Sharing out the kinetic energy in H₆⁵⁺ as a piece of the face-centred cubic lattice

Nuclei 1–6, each of charge 1, are fixed at (0,1,1), (1,1,0), (1,3,0), (2,0,0), (2,2,0) and (3,2,1), in units of 1.2/√2. An electron in ℝ³, at distances r₁, …, r₆ from them, has H = −½Δ − 1/r₁ − … − 1/r₆ in atomic units. How well do fragments of fewer than 6 nuclei bound its ground energy E from below?

Bounds are rounded outwards (lower ones down, upper ones up). Gaps, and the percentages of them closed, come from the printed bounds.

The point group C₂ makes the sites within {1,6}, {2,5} and {3,4} equivalent. The distances are
site | to 1 | to 2 | to 3 | to 4 | to 5 | to 6
1 | 0 | 1.2 | 2.08 | 2.08 | 2.08 | 2.68
2 | 1.2 | 0 | 1.70 | 1.2 | 1.2 | 2.08
3 | 2.08 | 1.70 | 0 | 2.68 | 1.2 | 2.08

If H is an average of Hamiltonians with charges on fewer sites, E is at least the average of their ground energies, since H's ground state is a trial state for each of these fragments. If each fragment's weight is shared among its images under C₂, it's enough to match the total charges 2 on {1,6}, 2 on {2,5} and 2 on {3,4}. Single atoms do best with charge 6 each and the weights 1/3, 1/3 and 1/3, which gives E ≥ −18. For more sites, a search with linear programs picks weights, and charges in steps of 0.5. Beyond pairs it skips some sets of sites, favouring the most spread out. Pairs are certified in spheroidal coordinates, larger fragments by Birman–Schwinger.

With nearest-neighbour pairs:
−½Δ − 4/r₁ − 2/r₂ (sites 1.2 apart) ≥ −9.691, weight 1/2
−½Δ − 2/r₂ − 4/r₄ (sites 1.2 apart) ≥ −9.691, weight 1/2
The charges add up: (1/2)(4) = 2 on {1,6}; (1/2)(2) + (1/2)(2) = 2 on {2,5}; (1/2)(4) = 2 on {3,4}. So E ≥ −(1/2)(9.691) − (1/2)(9.691) ≥ −9.691.

With all pairs:
−½Δ − 3/r₁ − 3/r₅ (sites 2.08 apart) ≥ −6.034, weight 2/3
−½Δ − 3/r₃ − 3/r₄ (sites 2.68 apart) ≥ −5.641, weight 1/3
The charges add up: (2/3)(3) = 2 on {1,6}; (2/3)(3) = 2 on {2,5}; (1/3)(6) = 2 on {3,4}. So E ≥ −(2/3)(6.034) − (1/3)(5.641) ≥ −5.903.

With triples:
−½Δ − 2/r₁ − 2/r₄ − 2/r₅ (sites 2.08, 2.08, 1.70 apart) ≥ −4.515, weight 1
Its images average to H, so E ≥ −4.515.

With quadruples:
−½Δ − 1.5/r₁ − 1.5/r₂ − 1.5/r₅ − 1.5/r₆ (sites 1.2, 2.08, 2.68, 1.2, 2.08, 1.2 apart) ≥ −4.635, weight 1/3
−½Δ − 1.5/r₁ − 1/r₃ − 1.5/r₄ − 1.5/r₅ (sites 2.08, 2.08, 2.08, 2.68, 1.2, 1.70 apart) ≥ −3.717, weight 1/3
−½Δ − 1.5/r₁ − 1.5/r₃ − 2/r₄ − 1.5/r₅ ≥ −4.556, weight 1/3
The charges add up: (1/3)(3) + (1/3)(1.5) + (1/3)(1.5) = 2 on {1,6}; (1/3)(3) + (1/3)(1.5) + (1/3)(1.5) = 2 on {2,5}; (1/3)(2.5) + (1/3)(3.5) = 2 on {3,4}. So E ≥ −(1/3)(4.635) − (1/3)(3.717) − (1/3)(4.556) ≥ −4.303.

All 6 nuclei together, with 10 Sturmian shells each, give −4.0946 ≤ E ≤ −4.0884 in 1.1 s. Gaps are measured from −4.0884.
fragments | site sets tried | lower | gap/(−E) | previous gap closed | added time
atoms | 3 | −18 | 340% | – | –
nearest-neighbour pairs | 3 | −9.691 | 137% | 60% | 0.3 s
all pairs | 8 | −5.903 | 44% | 68% | 0.2 s
triples | 7 | −4.515 | 10% | 76% | 4.0 s
quadruples | 8 | −4.303 | 5.2% | 50% | 14 s

By weight, the chosen pairs are 2.28 apart, against 1.82 over all 15 pairs. Searching again without one pair and its equivalents takes −5.903 to −6.197 for {1,5} and −6.181 for {3,4}. The pair bound lets each fragment choose its own state, with these uncertified moments:
state | ⟨−½Δ⟩ | ⟨1/r⟩ at 1,6 | ⟨1/r⟩ at 2,5 | ⟨1/r⟩ at 3,4
{1,5}, charges 3, 3 | 4.17 | 1.70 | 1.70 | –
{3,4}, charges 3, 3 | 4.38 | – | – | 1.67
all 6 | 1.1 | 0.673 | 1.17 | 0.741
On average they pay 4.24 of kinetic energy for 10.1 of attraction, where the real state pays 1.1 for 5.2.

The nuclei repel by at least 8.977, so the −5.903 from all pairs, unlike the atoms' bound, puts this geometry above −0.5, the energy of hydrogen and 5 distant bare nuclei.